Charge transfer with four strictly correlated electrons on 8 sites of a face-centred cubic lattice

A finite lattice model has four electrons, at most one per site. With coordinates in units of 1/√2, the sites are A (1,0,0), B (0,1,0), C (2,1,0), D (1,2,0), E (1,1,1), F (0,2,1), G (2,2,1), H (1,0,2). The softened Coulomb pair energy 240/(r + 1) is rounded to w = 120, 99, 88, 80 at squared distances r² = 1, 2, 3, 4. For 0 ≤ x ≤ 0.8 the mean occupations are ρ = A 0.5, B 0.5, C 0.5, D 0.8 − x, E 1 − x, F 0.2 + x, G 0.2 + x, H 0.3. A plan is a mixture of configurations (lists of occupied sites) with these means, and V(x) is the least mean repulsion of any plan.

The pair energies are
    B   C   D   E   F   G   H
A 120 120  99 120  88  88  99
B      99 120 120 120  88  88
C         120 120  88 120  88
D             120 120 120  80
E                 120 120 120
F                      99  88
G                          88

Lower bounds. For a potential u on the sites, let c be the least of repulsion minus summed u over the 70 configurations. Averaging over a plan gives V(x) ≥ c + Σ u_i ρ_i(x), a line of slope u_F + u_G − u_D − u_E. Each u below is optimal at the stated x, and a configuration that attains c is in brackets.
1. At x = 0, u = (41, 51, 51, 64, 104, 29, 29, 0) has c = 667 − 238 = 429 (ADEF) and Σuρ = 238.3 − 110x, so V ≥ 667.3 − 110x.
2. At x = 0.8, u = (42, 53, 53, 64, 85, 43, 43, 0) has c = 603 − 181 = 422 (ABFG) and Σuρ = 227.4 − 63x, so V ≥ 649.4 − 63x.
3. Lines 1 and 2 cross at x ≈ 0.38, where u = (41, 62, 62, 83, 104, 51, 51, 0) has c = 667 − 279 = 388 (ADEF) and Σuρ = 273.3 − 85x, so V ≥ 661.3 − 85x.
4. Lines 1 and 3 cross at x = 0.24, where u = (38, 51, 51, 64, 104, 32, 32, 0) has c = 667 − 238 = 429 (ADEF) and Σuρ = 238 − 104x, so V ≥ 667 − 104x.
5. Lines 2 and 3 cross at x ≈ 0.54, where u = (43, 54, 56, 67, 88, 43, 43, 0) has c = 603 − 185 = 418 (ACFG) and Σuρ = 235.3 − 69x, so V ≥ 653.3 − 69x.

Upper bounds. At both ends, and wherever the highest line changes, a plan attains it:
x = 0: 0.3 BCDE + 0.2 ADEF + 0.2 ADEG + 0.2 BCEH + 0.1 ADEH costs 0.3·699 + 0.2·667 + 0.2·667 + 0.2·635 + 0.1·638 = 667.3.
Lines 1 and 4, x = 0.3/6 = 0.05: 0.25 ADEF + 0.25 ADEG + 0.25 BCEH + 0.2 BCDE + 0.05 BCDH costs 0.25·667 + 0.25·667 + 0.25·635 + 0.2·699 + 0.05·595 = 661.8.
Lines 4 and 3, x = 5.7/19 = 0.3: 0.3 AEFG + 0.3 BCDH + 0.2 ADEG + 0.2 BCEF costs 0.3·635 + 0.3·595 + 0.2·667 + 0.2·667 = 635.8.
Lines 3 and 5, x = 8/16 = 0.5: 0.5 AEFG + 0.3 BCDH + 0.2 BCFG costs 0.5·635 + 0.3·595 + 0.2·614 = 618.8.
Lines 5 and 2, x = 3.9/6 = 0.65: 0.35 AEFG + 0.2 BCFG + 0.15 ADFG + 0.15 BCFH + 0.15 BCGH costs 0.35·635 + 0.2·614 + 0.15·614 + 0.15·571 + 0.15·571 = 608.45.
x = 0.8: 0.5 BCFG + 0.3 AFGH + 0.2 AEFG costs 0.5·614 + 0.3·550 + 0.2·635 = 599.
Mixing neighbouring plans attains it in between, so V is exact throughout. Its greatest sag below its end-to-end chord is 5.89, and relative to that the largest gap was 60% with 2 lines, 19% with 3 and 11% with 4.

At a kink two potentials are optimal, so their difference stops a combination of counts n from fluctuating:
x | slope | in every optimal plan
0.05 | −110 → −104 | n(FG) − n(A) = 0
0.3 | −104 → −85 | 19n(EH) + 16n(A) + 8n(BC) = 35, and also n(EH) = 1
0.5 | −85 → −69 | 5n(A) + 4n(H) + n(C) − 4n(DE) = 1, and also n(GH) = 1
0.65 | −69 → −63 | 3n(FGH) + 2n(AB) = 8
For any bias b between −104 and −85, V(x) − bx is least at x = 0.3.